Exactly solvable pieces for the spin-1/2 Heisenberg model on the pendant-spin CdSO₄ net, J = (1, 1, 1)

Spins 1/2 sit on the infinite CdSO₄ net with one extra site hanging from every site. Its 3D cell has four sites (A1, A2, B1, B2), and A1(1,0,0) is A1 shifted by (1,0,0) cells. Each cell's six bonds form three symmetry classes:
class 1, J₁ = 1: A1–A1(1,0,0), A2–A2(0,1,0) (making chains)
class 2, J₂ = 1: A1–A2, A1–A2(0,0,1) (making chains)
class 3, J₃ = 1: A1–B2, A2–B1 (to the pendant sites, making dimers)
H = Σ J Sᵢ·Sⱼ counts each bond once, with ħ = 1. Bound the ground-state energy per site, e.

Decimal bounds are rounded outwards (lower ones down, upper ones up). Gaps and percentages come from the printed numbers.

Let cₖ be the mean of ⟨S·S⟩ over class k. The classes have 1/2, 1/2 and 1/2 bonds per site, so e = (1/2)c₁ + (1/2)c₂ + (1/2)c₃. An operator inequality on a small piece, averaged over its symmetry copies, constrains c₁, c₂ and c₃ in any state. Minimizing e under such constraints gives a lower bound. A piece's sites are numbered as listed, and a sum of spins shares its letter with its quantum number.

Single bonds allow −3/4 ≤ c₁, c₂, c₃ ≤ 1/4, so e ≥ −9/8, with the optimum c = (−3/4, −3/4, −3/4).

Stars.
(a) On the three-arm star {A1, A2, B2, A2(0,0,1)}, K = S₂+S₃+S₄ and T = S₁+K give S₁·K = (1/2)T(T+1) − (1/2)K(K+1) − 3/8, with minimum −5/4 at (K, T) = (3/2, 1) (next −3/4 at (1/2, 0), then 1/4 at (1/2, 1)). Its bonds 1–2, 1–4 (class 2) and 1–3 (class 3) give 2c₂ + c₃ ≥ −5/4, which the last optimum's −9/4 violates.
(b) The three-arm star {A1, B2, A1(1,0,0), A1(−1,0,0)} has the levels of (a). Its bonds 1–3, 1–4 (class 1) and 1–2 (class 3) give 2c₁ + c₃ ≥ −5/4, which the last optimum's −9/4 violates.
By (a) and (b), e = (1/4)(2c₂ + c₃) + (1/4)(2c₁ + c₃) ≥ −5/16 − 5/16 = −5/8, now at c = (−1/4, −1/4, −3/4).

Trial states give upper bounds.
Put A2 and B2 down and A1 and B1 up, reversing with each step along the first or second axis. Then 2 of 2, 2 of 2 and 2 of 2 bonds are antiparallel, so c = (−1/4, −1/4, −1/4) and e ≤ −3/8 = −0.375.
On each antiparallel bond, with i up and j down, now apply exp(−2iθ SˣᵢSʸⱼ), and write s = sin θ, u = cos θ. These gates commute, and a partner of spin S shortens a site's mean spin by u^(2S). Summing 2S over a site's partners gives m = 5 (A1, A2) and 1 (B1, B2). With g = uᵐ⁻¹, a gated bond's ⟨S·S⟩ is multiplied by gᵢgⱼ + s(gᵢ + gⱼ):
  c₁ = −(1/4)u⁸ − (1/2)su⁴
  c₂ = −(1/4)u⁸ − (1/2)su⁴
  c₃ = −(1/4)u⁴ − (1/4)s − (1/4)su⁴
At s = 0.25, c ≈ (−0.30298, −0.30298, −0.33716) and e ≤ −0.4715.
Or isolate the bonds {A1, B2} and {A2, B1}, repeated in every cell. Rotation-averaged ground states make all other bonds vanish. So e ≤ (−2 × 3/4)/4 = −3/8 = −0.375.

Each row keeps the pieces above it, except in the last column. Gaps run from the exact fractions above to the −0.4715 of the gated state, relative to its magnitude.
pieces added | inequalities kept for these pieces (the strongest for each left side) | e ≥ | gap | e ≥ from these and single bonds
single bonds | 6 | −1.1250 | 139% | −1.1250
stars | 13 | −0.6250 | 33% | −0.6250
Of the inequalities kept in all rows together, eleven aren't printed above, as no bound in the table needs them.

So −0.6250 ≤ e ≤ −0.4715. The gated state leaves slack 0.3069 in (a) and 0.3069 in (b). Multiplied by 1/4 and 1/4, that is 50% and 50% of the gap of 0.1535. With e ≤ −0.4715, the inequalities above force c₁ ≤ 0.057; c₂ ≤ 0.057.